Ground-state bootstrap of two coupled Kerr oscillators with one-photon driving

Bosonic modes a and b have, with no cut-off on the number of quanta,
  H = a†²a² − (a† + a) + b†²b² − (b† + b) − 0.25(a†b + b†a).
Bound its lowest eigenvalue E₀ on both sides.

Bounds, including derived ones, are rounded outwards (lower ones down, upper ones up). Widths and growth factors come from the printed numbers, and keep two significant digits.

Means are taken in a ground state, averaged over (a, b) → (b, a) and complex conjugation, so they are real. The equations of motion are
  [a, H] = 2a†a² − 0.25b − 1
  [b, H] = 2b†b² − 0.25a − 1
Stationarity, ⟨[O, H]⟩ = 0, gives
  O = a: 2⟨a†a²⟩ − 0.25⟨b⟩ − 1 = 0
  O = a²: 4⟨a†a³⟩ + 2⟨a²⟩ − 0.5⟨ab⟩ − 2⟨a⟩ = 0
  O = ab: 2⟨a†a²b⟩ + 2⟨b†ab²⟩ − 0.25⟨a²⟩ − 0.25⟨b²⟩ − ⟨a⟩ − ⟨b⟩ = 0
  O = b: 2⟨b†b²⟩ − 0.25⟨a⟩ − 1 = 0
No operator lowers the ground energy, so ⟨O†[H, O]⟩ ≥ 0:
  O = a: −2⟨a†²a²⟩ + 0.25⟨b†a⟩ + ⟨a⟩ ≥ 0
  O = a†: 2⟨a†²a²⟩ + 4⟨a†a⟩ − 0.25⟨b†a⟩ − ⟨a⟩ ≥ 0
  O = a†a: 0.25⟨b†a⟩ + ⟨a⟩ ≥ 0
  O = a†b: 2⟨a†²b†a²b⟩ − 2⟨a†b†²ab²⟩ + 0.25⟨a†b†a²⟩ + 4⟨a†b†ab⟩ − 0.25⟨b†²ab⟩ − 2⟨b†²b²⟩ + ⟨a†ab⟩ − ⟨b†ab⟩ + 0.25⟨b†a⟩ + ⟨b⟩ ≥ 0

For a short certificate, H equals −3.36 + v†Gv, where the positive pivots of G's Gaussian elimination show that it is a sum of squares:
  v = (b†b, a†a, b, a, b†, a†, 1), G = [1, 0, 0.414, −0.046, −0.414, 0.046, −0.954; 0, 1, −0.046, 0.414, 0.046, −0.414, −0.954; 0.414, −0.046, 0.671, −0.206, 0, 0, −0.766; −0.046, 0.414, −0.206, 0.671, 0, 0, −0.766; −0.414, 0.046, 0, 0, 0.237, −0.044, 0.18; 0.046, −0.414, 0, 0, −0.044, 0.237, 0.18; −0.954, −0.954, −0.766, −0.766, 0.18, 0.18, 2.886], pivots ≈ 1.0, 1.0, 0.50, 0.44, 0.0020, 0.0020, 0.021
So E₀ ≥ −3.36.

By themselves, squares O†O with O above degree 2 add nothing, since their leading terms can't cancel. They count in the rows that impose both ⟨O†O⟩ ≥ 0 and ⟨O†[H, O]⟩ ≥ 0. The table has the least and greatest ⟨H⟩ that the constraints allow, for all O up to a degree, from exactly checked semidefinite duals. The width between them is relative to 0.456, the best upper bound's gain over the best coherent state, whose energy is about −2.717.

constraints | free moments | lower | upper | width | seconds
squares only | 21 | −3.17365 | none | — | 0.04
both, degree 2 | 29 | −3.17365 | −2.969 | 0.45 | 0.1
both, degree 3 | 66 | −3.173104642 | −3.17310390 | 1.6×10⁻⁶ | 0.6

A trial state with 30 oscillator states a mode gives E₀ ≤ −3.173104551. With constraints left out at degree 3, each bound's distance from the opposite end of the best interval, [−3.173104642, −3.173104551], grows by the factor in brackets:

restriction | lower | upper
O above degree 2 only annihilates | −3.17346 (×3900) | −3.1690 (×5500)
O above degree 2 has at most one creation operator | −3.173170 (×720) | −3.1713 (×2400)
no O above degree 2 mixes modes | −3.173141 (×400) | −3.17262 (×650)
⟨O†[H, O]⟩ ≥ 0 only to degree 2, stationarity kept | −3.17310506 (×5.6) | −3.1716 (×2000)
⟨O†O⟩ only to degree 2 | −3.17346 (×3900) | −3.1693 (×5100)

With ⟨H⟩ at most the trial state's energy, the constraints bound other means, beside uncertified values.

mean of | certified at degree 3 | an optimum with squares only
a†a | [0.93575, 0.93576] | 0.94
a†²a² | [0.42164, 0.42165] | 0.42
a† + a | [1.79971, 1.79973] | 1.80
a†² + a² | [1.07574, 1.07575] | 1.07
a†b + b†a | [1.66781, 1.66782] | 1.67
a†b† + ab | [1.54805, 1.54806] | 1.55
a†b†ab | [0.84023, 0.84024] | 0.84

The best coherent state, rounded to a = 0.8 and b = 0.8, gives E₀ ≤ −2.700. The ratio ⟨a†²a²⟩/⟨a†a⟩² is in [0.4815, 0.4816], so the number distribution is narrower than Poisson's. The variance of a + a† is in [0.7082, 0.7084], below the vacuum's 1. The covariance of a†a and b†b is negative, in [−0.03542, −0.03538].